Pairing of 66 active spin-½ fermions in momentum shells of a periodic cube: quasi-spin bounds

The model keeps six levels at ε = 0, 1, 2, 3, 4, 5 (in model units), with room for Ω = 1, 6, 12, 8, 6, 24 time-reversed pairs. All 66 spin-½ fermions are paired (seniority 0). With p_j pairs in level j, and S₊ = Σ S_j₊ creating a pair in any state,
H = 2 p₂ + 4 p₃ + 6 p₄ + 8 p₅ + 10 p₆ − G S₊S₋, G = 0.4.
Bound the lowest energy E in this sector.

Bounds are rounded outwards (lower ones down, upper ones up), and the terms that go into them to the safe side. Gaps come from the printed numbers, unless stated otherwise.

The levels are quasi-spins 1/2, 3, 6, 4, 3, 12, with S_j₊S_j₋ = p_j(Ω_j − p_j + 1). The Fermi sea p = (1, 6, 12, 8, 6, 0) gives E ≤ 156 − 0.4·(1·1 + 6·1 + 12·1 + 8·1 + 6·1) = 142.8. The total quasi-spin is ≤ 57/2, so its Casimir gives S₊S₋ ≤ 33·25 = 825 and E ≥ 156 − 0.4·825 = −174. The state φ that attains 825 fills each level to 11/19, and has energy (11/19)·396 − 330 ≤ −100.7.

Schur complement. The state φ draws 33 of 57 places without replacement, so its energy variance is (33·24/56)·[3288/57 − (396/57)²] ≤ 133.21. Orthogonal to φ the quasi-spin is ≤ 55/2, so S₊S₋ ≤ 32·24 and H ≥ 156 − 0.4·768 = −151.2. With φ's energy rounded down, the lower root of (−100.74 − E)(−151.2 − E) = 133.21 gives E ≥ −153.8.

Cauchy–Schwarz. Here the hole ordering S₊S₋ = S₋S₊ + 9 does better. With weights w = 0.03, 0.1, 0.2, 0.14, 0.11, 0.42 of sum 1, S₋S₊ ≤ Σ S_j₋S_j₊/w_j, so H ≥ Σ f_j(p_j) − 3.6 with convex f_j:
f₁ = −(0.4/0.03)(p + 1)(1 − p), increments 13.3
f₂ = 2 p − (0.4/0.1)(p + 1)(6 − p), increments −14.0, −6.0, 2.0, 10.0, 18.0, 26.0
f₃ = 4 p − (0.4/0.2)(p + 1)(12 − p), increments −16.0, −12.0, −8.0, −4.0, …, 28.0
f₄ = 6 p − (0.4/0.14)(p + 1)(8 − p), increments −11.1, −5.4, 0.3, 6.0, 11.7, 17.4, 23.1, 28.9
f₅ = 8 p − (0.4/0.11)(p + 1)(6 − p), increments −6.5, 0.7, 8.0, 15.3, 22.5, 29.8
f₆ = 10 p − (0.4/0.42)(p + 1)(24 − p), increments −11.0, −9.0, −7.1, −5.2, …, 32.9
The 33 smallest increments end at 12.0 (next: 13.3) and give p = (0, 4, 8, 5, 3, 13), so E ≥ −13.34 − 32 − 40 − 21.43 − 19.64 − 16.67 − 3.6 ≥ −146.7.

Barta. No off-diagonal element of H is positive, so E is at least the least local energy Hψ/ψ of any ψ > 0. With the amplitude Π x_j^p_j on each placement of the 33 pairs, Hψ/ψ = Σ 2ε_j p_j − G[33 + (Σ p_j/x_j)(Σ (Ω_j − p_j) x_j)]. For x = 1, 0.928, 0.86, 0.796, 0.731, 0.663, the five lowest of the 10,653 fillings p and the highest are
(1, 6, 12, 8, 6, 0): 156 − 0.4·(33 + 39.6772·15.912) ≥ −109.74
(1, 6, 12, 8, 5, 1): 158 − 0.4·(33 + 39.818·15.98) ≥ −109.72
(1, 6, 12, 8, 0, 6): 168 − 0.4·(33 + 40.5191·16.32) ≥ −109.71
(1, 6, 12, 8, 4, 2): 160 − 0.4·(33 + 39.958·16.048) ≥ −109.70
(1, 6, 12, 8, 1, 5): 166 − 0.4·(33 + 40.379·16.252) ≥ −109.70
(0, 0, 9, 8, 6, 10): 232 − 0.4·(33 + 43.80626·18.43) ≥ −104.14
So E ≥ −109.74.

Two-level pieces. Write H as a sum of five pieces, each with one step of the spectrum and a share of G, so that E is at least the sum of their minima. With q pairs above level k, a piece is tridiagonal in q, for two quasi-spins that Perron–Frobenius makes maximal.
k | piece | quasi-spins | q | lowest ≥
1 | 2 q − 0.008 S₊S₋ | 1/2, 28 | 32 to 33 | 57.56
2 | 2 q − 0.064 S₊S₋ | 7/2, 25 | 26 to 33 | 3.59
3 | 2 q − 0.104 S₊S₋ | 19/2, 19 | 14 to 33 | −43.88
4 | 2 q − 0.112 S₊S₋ | 27/2, 15 | 6 to 30 | −59.87
5 | 2 q − 0.112 S₊S₋ | 33/2, 12 | 0 to 24 | −66.79
Piece 1 has diagonal (57.592, 59.664) and off-diagonal −0.008·(√792). Shifted by −57.56, its pivots are 0.0320, 0.52 > 0.
Piece 2 has diagonal (9.952, 11.76, 13.824, 16.144, 18.72, 21.552, 24.64, 27.984) and off-diagonal −0.064·(√4536, √7728, √9570, √10080, √9300, √7296, √4158). Shifted by −3.59, its pivots are 6.36, 5.25, 4.20, 3.23, 2.35, 1.75, 3.93, 20 > 0.
Summing all five, E ≥ −109.39.

The projected BCS state (S₁₊ + 0.92 S₂₊ + 0.85 S₃₊ + 0.78 S₄₊ + 0.71 S₅₊ + 0.65 S₆₊)³³|0⟩/33! has a squared norm of about 4.30×10⁷, the t³³ coefficient of (1 + t) (1 + 0.8464 t)⁶ (1 + 0.7225 t)¹² (1 + 0.6084 t)⁸ (1 + 0.5041 t)⁶ (1 + 0.4225 t)²⁴. It has ⟨p⟩ ≈ 0.716, 4.08, 7.74, 4.83, 3.34, 12.3 and, from unrounded values, Σ 2ε_j⟨p_j⟩ ≤ 217.7626 and ⟨S₊S₋⟩ ≥ 810.6648, so E ≤ 217.7626 − 0.4·810.6648 ≤ −106.503. Barta's least and greatest local energies Hψ/ψ for a converged ψ > 0 (10,653 components, 0.4 s) give −106.506 ≤ E ≤ −106.505, with ⟨p⟩ ≈ 0.717, 4.09, 7.72, 4.82, 3.35, 12.3. That upper bound is a gain of 249.305 on the sea, of which this projected state misses 0.00080%.

The column G = 0.4 gives the gap from each lower bound above to −106.505, as a share of that gain. The other two use their own gains, and retuned, unrounded bounds.
method | G = 0.1 | G = 0.4 | G = 1.6 | time
Casimir | 189% | 27% | 6.0% | <1 ms
Schur | 175% | 19% | 0.35% | <1 ms
Cauchy–Schwarz | 23% | 16% | 15% | 0.2 s
Barta | 27% | 1.3% | 0.069% | 0.1 s
two-level pieces | 21% | 1.2% | 0.068% | 0.2 s